Three-index conditions on a few orbitals: the 1-cyanoallyl radical (C₄H₄N), (7e, 7o)

The model geometry is planar Cs, with these bond lengths in Å: C1–C2 1.36; C2–C3 1.40; C3–C4 1.38; C4–N 1.16; C1–H1 1.08; C1–H2 1.07; C2–H3 1.08; C3–H4 1.08. Angles: C3–C4–N 180°, C3–C2–C1 123°, C4–C3–C2 123°, H3–C2–C1 119°, H1–C1–C2 121°, H2–C1–C2 122°, H4–C3–C2 120°. Dihedrals: C4–C3–C2–C1 180°, C3–C2–C1–H1 0°. H is the Coulomb Hamiltonian of 7 electrons in the 7 natural orbitals of a ²A″ CASSCF/cc-pVDZ solution, with 14 inner orbitals (13 a′, 1 a″) kept full. This finite model is defined by its integrals in double precision, and its lower bounds say nothing about the continuum.

Orbitals (Cs labels; main atomic weights):
1 (a′): σ(C1–C2); C2 2p 32%, C1 2s 26%, C1 2p 23%
2 (a′): σ(C1–H1); C1 2p 50%, H1 1s 35%
3 (a″): π(C1–C2, C2–C3); C2 2p 49%, C1 2p 32%
4 (a″): nonbonding π; C3 2p 56%, C1 2p 33%
5 (a″): π*(C1–C2, C2–C3); C2 2p 50%, C1 2p 35%
6 (a′): σ*(C1–C2, C1–H1); H1 1s 40%, C1 2s 32%
7 (a′): σ*(C1–C2); C1 2p 41%, C2 2p 19%, C2 2s 18%

The determinant Φ with occupations |2221000⟩ and unpaired spins up lies at −208.1973 hartree. E is H's lowest doublet eigenvalue, in millihartree (mEh) from there, and −E will be called the correlation energy. On which orbitals must T1 and T2′ be imposed to mend the DQG lower bound?

Energy bounds are rounded outwards (lower ones down, upper ones up). The gaps and percentages that follow come from the printed numbers.

⟨H⟩ is linear in the one- and two-electron density matrices (the moments), so its minimum under conditions that every state obeys is a lower bound, here certified in interval arithmetic. The minimizing moments are called the optimum. With annihilators a, occupations n = a†a and their total N, ⟨B†B⟩ ≥ 0 for any linear combination B of monomials aa (D), a†a† (Q) or a†a (G). For aaa (T1) or a†aa (T2), the three-electron terms cancel in ⟨B†B + BB†⟩ ≥ 0. T2′ is ⟨B†B + CC†⟩ ≥ 0, where C is of type a†aa and B adds single annihilators to it. With S_z = S = 1/2, the sum rules are ⟨X(N↑ − 4)⟩ = ⟨X(N↓ − 3)⟩ = ⟨XS₊⟩ = 0 for X = 1 or a†a.

Full CI (392 ²A″ functions) gives a state Ψ with the leading weights |2221000⟩ 0.923, |2211100⟩ 0.036, |2201200⟩ 0.016, |2021020⟩ 0.0031, |1211101⟩ 0.0023, |1211110⟩ 0.0022 and occupations 1.984, 1.980, 1.921, 0.999, 0.080, 0.020, 0.016. Ψ proves E ≤ −81.5813 and is numerically exact, so a lower bound's gap to that is its own slack. DQG gives E ≥ −88.05 in 1.0 s, a gap of 6.4687 mEh, or 7.9% of the correlation energy.

Restricted to k orbitals, T1 and T2′ are matrices with one row for each operator, or C(2k,3) + 2k C(2k,2) + 2k rows. The DQG optimum, with (uncertified) occupations 1.981, 1.977, 1.913, 1.000, 0.088, 0.022, 0.019, violates them by over 10⁻⁵ on 2 of the 21 pairs, 14 of the 35 triples and 34 of the 35 quadruples of orbitals. An eigenvalue is the least value of a condition's mean square over B with coefficients of norm 1. Each line below adds the conditions on one of the most violated sets to DQG, or on all sets of a size at once, as separate matrices.
orbitals | rows | lowest eigenvalue | E ≥ | DQG gap closed
{1,2} | 32 | −0.0011 | −88.04 | 0.2%
{6,7} | 32 | −0.00021 | −88.05 | 0%
{1,6,7} | 116 | −0.0022 | −87.94 | 1.7%
{1,2,6} | 116 | −0.0018 | −87.93 | 1.9%
{2,6,7} | 116 | −0.0017 | −87.94 | 1.7%
{1,2,6,7} | 288 | −0.0039 | −86.85 | 19%
{2,3,5,7} | 288 | −0.0025 | −88.02 | 0.5%
{1,4,6,7} | 288 | −0.0023 | −87.90 | 2.3%
{1,3,6,7} | 288 | −0.0023 | −87.91 | 2.2%
all pairs | 672 | – | −88.04 | 0.2%
all triples | 4060 | – | −87.65 | 6.2%

Now grow the best of those quadruples, 1 [σ(C1–C2)], 2 [σ(C1–H1)], 6 [σ*(C1–C2, C1–H1)] and 7 [σ*(C1–C2)], by adding each time the orbital that exposes the lowest eigenvalue. The DQG optimum violates T1 on the set. For B = a₇↓a₆↓a₂↓ (braces are anticommutators), {B†, B} = n₂↓n₆↓n₇↓ + (1−n₂↓)(1−n₆↓)(1−n₇↓) = 1 − n₂↓ − n₆↓ − n₇↓ + n₂↓n₆↓ + n₂↓n₇↓ + n₆↓n₇↓ has the mean 0.0005 in Ψ, but −0.0017 in that optimum.
The DQG optimum violates T2′ on the set. Take B₁ = a†₇↓a₆↑a₁↓ and B₂ = a†₆↓a₆↑a₁↓.
rounded mean of | Ψ | DQG
{B₁†, B₁} = n₁↓n₆↑(1−n₇↓) + (1−n₁↓)(1−n₆↑)n₇↓ = n₇↓ + n₁↓n₆↑ − n₁↓n₇↓ − n₆↑n₇↓ | 0.0083 | 0.0045
{B₂†, B₂} = n₁↓n₆↑(1−n₆↓) + (1−n₁↓)(1−n₆↑)n₆↓ | 0.0057 | 0.0022
{B₁†, B₂} = −[n₁↓n₆↑ − (1−n₁↓)(1−n₆↑)]a†₆↓a₇↓ = (1 − n₁↓ − n₆↑)a†₆↓a₇↓ | −0.0043 | −0.0043
In the last column the cross term's size exceeds the Cauchy–Schwarz limit √(0.0045×0.0022) = 0.0031. For B = B₁ + B₂, ⟨B†B + BB†⟩ = 0.0045 + 0.0022 − 2×0.0043 = −0.0019, against 0.0054 in Ψ. With 288 rows on {1,2,6,7} (0.9 s), E ≥ −86.85: 19% of the DQG gap is closed.

Adding orbital 3, 4 or 5 would expose an eigenvalue of −0.0022, −0.0028 or −0.0013, so 4 [nonbonding π] is next. The previous optimum violates T1 on the enlarged set. Take B₁ = a₇↓a₄↓a₂↓, B₂ = a₆↓a₄↓a₂↓ and B₃ = a₆↓a₄↓a₁↓.
rounded mean of | Ψ | optimum
{B₁†, B₁} = n₂↓n₄↓n₇↓ + (1−n₂↓)(1−n₄↓)(1−n₇↓) = 1 − n₂↓ − n₄↓ − n₇↓ + n₂↓n₄↓ + n₂↓n₇↓ + n₄↓n₇↓ | 0.0052 | 0.0056
{B₂†, B₂} = n₂↓n₄↓n₆↓ + (1−n₂↓)(1−n₄↓)(1−n₆↓) | 0.0048 | 0.0038
{B₃†, B₃} = n₁↓n₄↓n₆↓ + (1−n₁↓)(1−n₄↓)(1−n₆↓) | 0.0037 | 0.0035
{B₁†, B₂} = [n₂↓n₄↓ − (1−n₂↓)(1−n₄↓)]a†₇↓a₆↓ = −(1 − n₂↓ − n₄↓)a†₇↓a₆↓ | −0.0029 | −0.0043
{B₁†, B₃} = [n₄↓ + (1−n₄↓)]a†₂↓a†₇↓a₆↓a₁↓ = a†₂↓a†₇↓a₆↓a₁↓ | 0.0004 | 0.0003
{B₂†, B₃} = [n₄↓n₆↓ − (1−n₄↓)(1−n₆↓)]a†₂↓a₁↓ = −(1 − n₄↓ − n₆↓)a†₂↓a₁↓ | 0.0025 | 0.0034
For B = B₁ + B₂ − B₃, the last column gives ⟨B†B + BB†⟩ = 0.0056 + 0.0038 + 0.0035 − 2×0.0043 − 2×0.0003 − 2×0.0034 = −0.0031, against 0.0021 in Ψ.
The previous optimum violates T2′ on the enlarged set. Take B₁ = a†₄↑a₇↑a₂↑, B₂ = a†₄↑a₇↑a₁↑ and B₃ = a†₄↑a₆↑a₁↑.
rounded mean of | Ψ | optimum
{B₁†, B₁} = n₂↑(1−n₄↑)n₇↑ + (1−n₂↑)n₄↑(1−n₇↑) = n₄↑ − n₂↑n₄↑ + n₂↑n₇↑ − n₄↑n₇↑ | 0.0055 | 0.0055
{B₂†, B₂} = n₁↑(1−n₄↑)n₇↑ + (1−n₁↑)n₄↑(1−n₇↑) | 0.0048 | 0.0041
{B₃†, B₃} = n₁↑(1−n₄↑)n₆↑ + (1−n₁↑)n₄↑(1−n₆↑) | 0.0041 | 0.0037
{B₁†, B₂} = [(1−n₄↑)n₇↑ − n₄↑(1−n₇↑)]a†₂↑a₁↑ = −(n₄↑ − n₇↑)a†₂↑a₁↑ | −0.0026 | −0.0039
{B₁†, B₃} = [(1−n₄↑) + n₄↑]a†₂↑a†₇↑a₆↑a₁↑ = a†₂↑a†₇↑a₆↑a₁↑ | 0.0004 | 0.0004
{B₂†, B₃} = [n₁↑(1−n₄↑) − (1−n₁↑)n₄↑]a†₇↑a₆↑ = (n₁↑ − n₄↑)a†₇↑a₆↑ | 0.0024 | 0.0034
For B = B₁ + B₂ − B₃, the last column gives ⟨B†B + BB†⟩ = 0.0055 + 0.0041 + 0.0037 − 2×0.0039 − 2×0.0004 − 2×0.0034 = −0.0021, against 0.0036 in Ψ. With 580 rows on {1,2,4,6,7} (1.2 s), E ≥ −86.50: 24% of the DQG gap is closed.

Adding orbital 3 or 5 would expose an eigenvalue of −0.0032 or −0.0030, so 3 [π(C1–C2, C2–C3)] is next. The previous optimum violates T1 on the enlarged set. Take B₁ = a₆↑a₃↑a₁↑, B₂ = a₇↑a₃↑a₁↑ and B₃ = a₇↑a₃↑a₂↑.
rounded mean of | Ψ | optimum
{B₁†, B₁} = n₁↑n₃↑n₆↑ + (1−n₁↑)(1−n₃↑)(1−n₆↑) = 1 − n₁↑ − n₃↑ − n₆↑ + n₁↑n₃↑ + n₁↑n₆↑ + n₃↑n₆↑ | 0.00570 | 0.00502
{B₂†, B₂} = n₁↑n₃↑n₇↑ + (1−n₁↑)(1−n₃↑)(1−n₇↑) | 0.00455 | 0.00502
{B₃†, B₃} = n₂↑n₃↑n₇↑ + (1−n₂↑)(1−n₃↑)(1−n₇↑) | 0.00304 | 0.00370
{B₁†, B₂} = [n₁↑n₃↑ − (1−n₁↑)(1−n₃↑)]a†₆↑a₇↑ = −(1 − n₁↑ − n₃↑)a†₆↑a₇↑ | 0.00302 | 0.00244
{B₁†, B₃} = [n₃↑ + (1−n₃↑)]a†₁↑a†₆↑a₇↑a₂↑ = a†₁↑a†₆↑a₇↑a₂↑ | 0.00041 | 0.00040
{B₂†, B₃} = [n₃↑n₇↑ − (1−n₃↑)(1−n₇↑)]a†₁↑a₂↑ = −(1 − n₃↑ − n₇↑)a†₁↑a₂↑ | −0.00223 | −0.00373
For B = B₁ − 2B₂ − 2B₃, the last column gives ⟨B†B + BB†⟩ = 0.00502 + 4×0.00502 + 4×0.00370 − 4×0.00244 − 4×0.00040 − 8×0.00373 = −0.00130, against 0.00450 in Ψ.
The previous optimum violates T2′ on the enlarged set. Take B₁ = a†₄↑a₆↓a₁↑, B₂ = a†₃↓a₆↓a₁↓, B₃ = a†₃↓a₇↓a₂↓ and B₄ = a†₃↓a₆↓a₂↓, with {B₁†, B₃} = 0.
rounded mean of | Ψ | optimum
{B₁†, B₁} = n₁↑(1−n₄↑)n₆↓ + (1−n₁↑)n₄↑(1−n₆↓) = n₄↑ − n₁↑n₄↑ + n₁↑n₆↓ − n₄↑n₆↓ | 0.00547 | 0.00583
{B₂†, B₂} = n₁↓(1−n₃↓)n₆↓ + (1−n₁↓)n₃↓(1−n₆↓) | 0.00452 | 0.00511
{B₃†, B₃} = n₂↓(1−n₃↓)n₇↓ + (1−n₂↓)n₃↓(1−n₇↓) | 0.00595 | 0.00460
{B₄†, B₄} = n₂↓(1−n₃↓)n₆↓ + (1−n₂↓)n₃↓(1−n₆↓) | 0.00525 | 0.00387
{B₁†, B₂} = −[n₆↓ + (1−n₆↓)]a†₁↑a†₃↓a₄↑a₁↓ = −a†₁↑a†₃↓a₄↑a₁↓ | 0.00132 | 0.00205
{B₁†, B₄} = −[n₆↓ + (1−n₆↓)]a†₁↑a†₃↓a₄↑a₂↓ = −a†₁↑a†₃↓a₄↑a₂↓ | −0.00001 | −0.00073
{B₂†, B₃} = [(1−n₃↓) + n₃↓]a†₁↓a†₆↓a₇↓a₂↓ = a†₁↓a†₆↓a₇↓a₂↓ | 0.00037 | 0.00031
{B₂†, B₄} = [(1−n₃↓)n₆↓ − n₃↓(1−n₆↓)]a†₁↓a₂↓ = −(n₃↓ − n₆↓)a†₁↓a₂↓ | 0.00201 | 0.00308
{B₃†, B₄} = [n₂↓(1−n₃↓) − (1−n₂↓)n₃↓]a†₇↓a₆↓ = (n₂↓ − n₃↓)a†₇↓a₆↓ | −0.00343 | −0.00302
For B = B₁ − 2B₂ + 2B₃ + 3B₄, the last column gives ⟨B†B + BB†⟩ = 0.00583 + 4×0.00511 + 4×0.00460 + 9×0.00387 − 4×0.00205 − 6×0.00073 − 8×0.00031 − 12×0.00308 − 12×0.00302 = −0.00876, against 0.02102 in Ψ. With 1,024 rows on {1,2,3,4,6,7} (2.5 s), E ≥ −84.91: 49% of the DQG gap is closed.

Orbital 5 [π*(C1–C2, C2–C3)] comes last. With 1,652 rows on {1,2,3,4,5,6,7} (10 s), E ≥ −81.7470: 97% of the DQG gap is closed, and 0.1657 mEh (0.20% of the correlation energy) is left.

Leaving one orbital out loses part of the full gain, from DQG to T1 and T2′ on all orbitals:
orbital | occupation in Ψ | E ≥ | share of the full gain lost
1 [σ(C1–C2)] | 1.984 | −86.02 | 68%
2 [σ(C1–H1)] | 1.980 | −86.19 | 70%
3 [π(C1–C2, C2–C3)] | 1.921 | −84.76 | 48%
4 [nonbonding π] | 0.999 | −84.40 | 42%
5 [π*(C1–C2, C2–C3)] | 0.080 | −84.91 | 50%
6 [σ*(C1–C2, C1–H1)] | 0.020 | −86.29 | 72%
7 [σ*(C1–C2)] | 0.016 | −85.65 | 62%